8 to 140 nucleons held together by a nuclear force without exchange

N identical fermions move in the three-dimensional continuum at zero total momentum, with H = Σpᵢ²/2m + Σv(rᵢⱼ) over all pairs and v(r) = 145 exp(−(r/0.82)²) − 83 exp(−(r/1.6)²). Units are MeV and fm, with ħ²/m = 41.47. They have four spin–isospin states. Bound the bottom E of the spectrum when these hold 2 + 2 + 2 + 2, 4 + 4 + 4 + 4, 10 + 10 + 9 + 9 or 35 + 35 + 35 + 35 particles.

Bounds are rounded outwards (lower ones down, upper ones up), with each boson energy in the summary rounded up. Gaps come from the printed numbers.

Pairs. At zero total momentum H is the sum over pairs of ap² + v with a = 82.94/N (Hall–Post), so an even pair is above that operator's lowest even level, and an odd pair above its lowest odd one (0 if there is none). Even pairs outnumber odd ones by at most Σ(column − row) over the Young diagram whose columns are the spin populations.
Stars. H is also half the sum, over each choice of a central particle, of the others moving independently around it in ap² + v with a = 41.47/(N − 1) (Lévy-Leblond). They must fill its levels by Pauli's rule. Let Fₙ be the sum of the lowest n states; labels such as 1p count the levels within a partial wave. A spin state with n particles then contributes [(N − n)Fₙ + nFₙ₋₁]/2.
Upper bounds come from determinants of oscillator orbitals, the lowest being exp(−r²/2s), filled in the order x, y, z, xx, xy, xz, yy, …. With Q quanta, their internal kinetic energy is 41.47(Q + (3/2)(N − 1))/2s, and their potential energy is a sum of Talmi integrals Iₖ, the means of v in the densities r²ᵏ exp(−r²/2s).

N = 2 + 2 + 2 + 2. At a ≈ 10.37 the even and odd levels are at least −11.10 and −2.66. The diagram gives 8, so at least 10 of the 28 pairs are odd, and E ≥ 18 × (−11.10) + 10 × (−2.66) ≥ −226.4. At a ≈ 5.924 the lowest states are at or above −15.12 (1s) and −9.30 (1p ×3), so E ≥ 12 F₂ + 4 F₁ = 12 × (−24.42) + 4 × (−15.12) ≥ −353.6. The determinant has Q = 4 and ⟨H⟩ = 300.6575/s + (33/2)I₀ + 7I₁ + (9/2)I₂. At s = 1.29, I₀, I₁, … ≈ −15.544, −11.712, −6.6542, so ⟨H⟩ ≈ 233.1 − 368.4 and E ≤ −135.3.

N = 4 + 4 + 4 + 4. At a ≈ 5.184 the even and odd levels are at least −15.98 and −10.76. The diagram gives 0, so at least 60 of the 120 pairs are odd, and E ≥ 60 × (−15.98) + 60 × (−10.76) ≥ −1605. At a ≈ 2.765 the lowest states are at or above −19.55 (1s) and −16.56 (1p ×3), so E ≥ 24 F₄ + 8 F₃ = 24 × (−69.23) + 8 × (−52.67) ≥ −2083. The determinant has Q = 12 and ⟨H⟩ = 715.3575/s + (93/2)I₀ + 51I₁ + (45/2)I₂. At s = 0.811, I₀, I₁, … ≈ −16.75, −17.59, −12.92, so ⟨H⟩ ≈ 882.1 − 1966.7 and E ≤ −1084.

N = 10 + 10 + 9 + 9. At a ≈ 2.183 the even and odd levels are at least −20.69 and −18.30. The diagram gives −107, so at least 405 of the 703 pairs are odd, and E ≥ 298 × (−20.69) + 405 × (−18.30) ≥ −13578. At a ≈ 1.121 the lowest states are at or above −23.42 (1s), −22.16 (1p ×3), −19.77 (1d ×5) and −16.43 (1f ×7), so E ≥ 28 F₁₀ + 39 F₉ + 9 F₈ = 28 × (−205.18) + 39 × (−188.75) + 9 × (−168.98) ≥ −14628. The determinant has Q = 56 and ⟨H⟩ = (924781/400)/s + (10697/64)I₀ + (4569/16)I₁ + (1439/32)I₂ + (2125/16)I₃ + (4641/64)I₄. At s = 0.552, I₀, I₁, … ≈ −14.7061, −21.0864, −18.8251, −14.7020, −10.8584, so ⟨H⟩ ≈ 4188.3 − 12066.0 and E ≤ −7877.

N = 35 + 35 + 35 + 35. At a ≈ 0.5924 the even and odd levels are at least −25.41 and −24.74. The diagram gives −2170, so at least 5950 of the 9730 pairs are odd, and E ≥ 3780 × (−25.41) + 5950 × (−24.74) ≥ −243253. At a ≈ 0.2983 the lowest states are at or above −27.01 (1s), −26.67 (1p ×3), −26.00 (1d ×5), −25.01 (1f ×7), −23.71 (1g ×9) and −22.15 (1h ×11), so E ≥ 210 F₃₅ + 70 F₃₄ = 210 × (−846.98) + 70 × (−824.83) ≥ −235604. The determinant has Q = 420 and ⟨H⟩ = (5212779/400)/s + ⟨V⟩. At s = 0.326, ⟨H⟩ ≈ 39975.3 − 170943.7 and E ≤ −130968.

Summary. The first bound puts every pair in the even level. The gap is between the best lower bound and the upper one, relative to the size of the lower bound.
N | no Pauli rule | parity | stars | upper bound | gap
2 + 2 + 2 + 2 | −310.8 | −226.4 | −353.6 | −135.3 | 40% (parity)
4 + 4 + 4 + 4 | −1918 | −1605 | −2083 | −1084 | 32% (parity)
10 + 10 + 9 + 9 | −14546 | −13578 | −14628 | −7877 | 42% (parity)
35 + 35 + 35 + 35 | −247240 | −243253 | −235604 | −130968 | 44% (stars)
Subtracting the energy of a Gaussian state of as many bosons proves that antisymmetry costs at least −226.4 + 266.5 = 40.1 for N = 8; for the rest it proves nothing.